Certifying the spin gap of a 10-site piece of the triangular lattice in the Hubbard model

The sites, with one orbital each, lie on a triangular grid:

   1
 2   3   4   5
       6       7
         8   9  10

The 13 nearest-neighbour bonds are 1–2–3–4–5, 8–9–10, 1–3, 3–6, 4–6, 5–7, 6–8, 7–9 and 7–10. The Hamiltonian is H = −t Σ hᵢⱼ + U Σ nᵢ↑nᵢ↓, where hᵢⱼ = Σσ (c†ᵢσ cⱼσ + h.c.) hops along a bond. Here t = 1 and U = 4, so energies are in units of t.

For eight electrons in this finite lattice model, E(S) is the lowest energy with total spin S. Which spin lies lowest, and by how much?

Bounds are rounded outwards (lower ones down, upper ones up). Gaps and percentages come from the rounded numbers.

The one-electron levels are −2.770, −2.248, −1.235, −1, 0.235, 1 (twice), 1.248, 1.770 and 2, so eight free electrons close a shell below a gap of 1.235. Site by site, the frontier orbitals are (0, 0, 0, 0.29, 0.58, −0.29, 0.29, −0.58, −0.29, 0) at −1 and (0.21, 0.21, −0.26, −0.18, 0.48, −0.18, 0.07, 0.48, 0.07, −0.56) at 0.235. The table has the first four of the five possible spins.

S | multiplets | free electrons | E(S) ≤ (Lanczos vector)
0 | 13,860 | −14.51 | −9.959
1 | 20,790 | −13.27 | −9.408
2 | 8,250 | −11.04 | −8.124
3 | 1,155 | −7.79 | −5.932

The trial states suggest Δ = E(1) − E(0) ≈ 0.551, but a positive lower bound on Δ needs a lower bound on E(1) above −9.959. We minimize ⟨H⟩ over moments for which ⟨A†B⟩ is a positive semidefinite matrix, and verify the dual solution in interval arithmetic. The sector enters as ⟨A†Z⟩ = 0 for Z = Σnᵢ − 8 and the total Sᶻ − S and S⁺, which annihilate a multiplet's top state. Moments are averaged over the four permutations of the sites that preserve H. Rung 0 draws A and B from 1, cᵢσ, nᵢ, nᵢ↑nᵢ↓, cᵢ↑cᵢ↓ and the spins Sᵢ, and each later rung adds a family, all together with adjoints, spin-rotated images and i ↔ j.

rung | added | moments | seconds | E(0) ≥ | E(1) ≥ | Δ ≥ | Δ ≤
0 | – | 162 and 292 | 0.1 | −14.508 | −13.272 | −3.313 | 5.100
1 | nᵢ↓cᵢ↑ on the 10 sites | 224 and 416 | 0.2 | −10.653 | −10.182 | −0.223 | 1.245
2 | Sᶻᵢcⱼ↑ + S⁻ᵢcⱼ↓ on the 13 bonds | 507 and 1012 | 1.2 | −10.228 | −9.684 | 0.275 | 0.820
3 | Sᶻᵢcₖ↑ + S⁻ᵢcₖ↓ on the 14 pairs i, k two bonds apart | 1005 and 2132 | 5.6 | −10.135 | −9.627 | 0.332 | 0.727
4 | c†ᵢσ cⱼσ′ and cᵢσ cⱼσ′ on the 13 bonds | 1291 and 2869 | 9.8 | −10.123 | −9.598 | 0.361 | 0.715
5 | c†ⱼ↓cᵢ↑cᵢ↓ on the 13 bonds | 1867 and 4080 | 25 | −10.089 | −9.548 | 0.411 | 0.681

Rung 2 is the first to prove Δ > 0, and the last bracket is 49% as wide as the expected gap. For the other spins, rung 1 without the condition on S⁺ gives E(S) ≥ −8.904 for all S ≥ 2. So the ground state is a singlet, and these bounds put every other spin at least 0.411 higher. The differences of each rung's two lower bounds, 0.471, 0.544, 0.508, 0.525 and 0.541 from rung 1 on, are only estimates. At rung 3, a rotation-invariant mixture with only ⟨S²⟩ ≥ 2 has 1005 moments and gives E(1) ≥ −10.124, a loss of 0.497. Keeping Sᶻ = 1 but dropping the condition on S⁺ gives −9.627, with no loss at these digits.

Some uncertified moments at rung 5, beside the symmetry-averaged trial states', are:

moment | S = 0, optimum | S = 0, trial | S = 1, optimum | S = 1, trial
⟨Sᶻ₁⟩ | 0.000 | 0.000 | 0.026 | 0.007
⟨Sᶻ₃⟩ | 0.000 | 0.000 | 0.024 | 0.028
⟨Sᶻ₄⟩ | 0.000 | 0.000 | 0.047 | 0.031
⟨Sᶻ₅⟩ | 0.000 | 0.000 | 0.320 | 0.371
⟨Sᶻ₇⟩ | 0.000 | 0.000 | 0.020 | 0.008
⟨Sᶻ₁₀⟩ | 0.000 | 0.000 | 0.149 | 0.139
⟨h₁₂⟩ | 1.306 | 1.318 | 1.287 | 1.350
⟨h₁₃⟩ | 0.964 | 0.966 | 0.895 | 0.877
⟨h₃₄⟩ | 0.783 | 0.780 | 0.843 | 0.870
⟨h₄₅⟩ | 1.061 | 1.074 | 0.681 | 0.590
⟨h₄₆⟩ | 0.953 | 0.950 | 1.123 | 1.212
⟨h₅₇⟩ | 0.913 | 0.892 | 0.735 | 0.671
⟨h₇₉⟩ | 0.831 | 0.846 | 1.043 | 1.105
⟨h₇,₁₀⟩ | 1.129 | 1.150 | 1.026 | 1.071
electrons per orbital at −1.235 | 1.815 | 1.826 | 1.744 | 1.794
electrons per orbital at −1.000 | 1.727 | 1.750 | 1.094 | 0.999
electrons per orbital at 0.235 | 0.242 | 0.199 | 0.909 | 0.972
electrons per orbital at 1.000 | 0.105 | 0.100 | 0.141 | 0.121

For other values of U the first rungs give these lower bounds on Δ.

U | E(0) ≤ | E(1) ≤ | difference | rung 1 | rung 2 | rung 3
−8 | −36.119 | −31.240 | 4.879 | 3.003 | 3.447 | 3.587
−2 | −18.319 | −16.593 | 1.726 | 1.073 | 1.208 | 1.270
1 | −13.013 | −11.985 | 1.028 | 0.879 | 0.972 | 0.991
2 | −11.774 | −10.932 | 0.842 | 0.453 | 0.704 | 0.741
8 | −8.046 | −7.780 | 0.266 | −0.876 | −0.152 | −0.075
16 | −6.668 | −6.553 | 0.115 | −1.201 | −0.381 | −0.277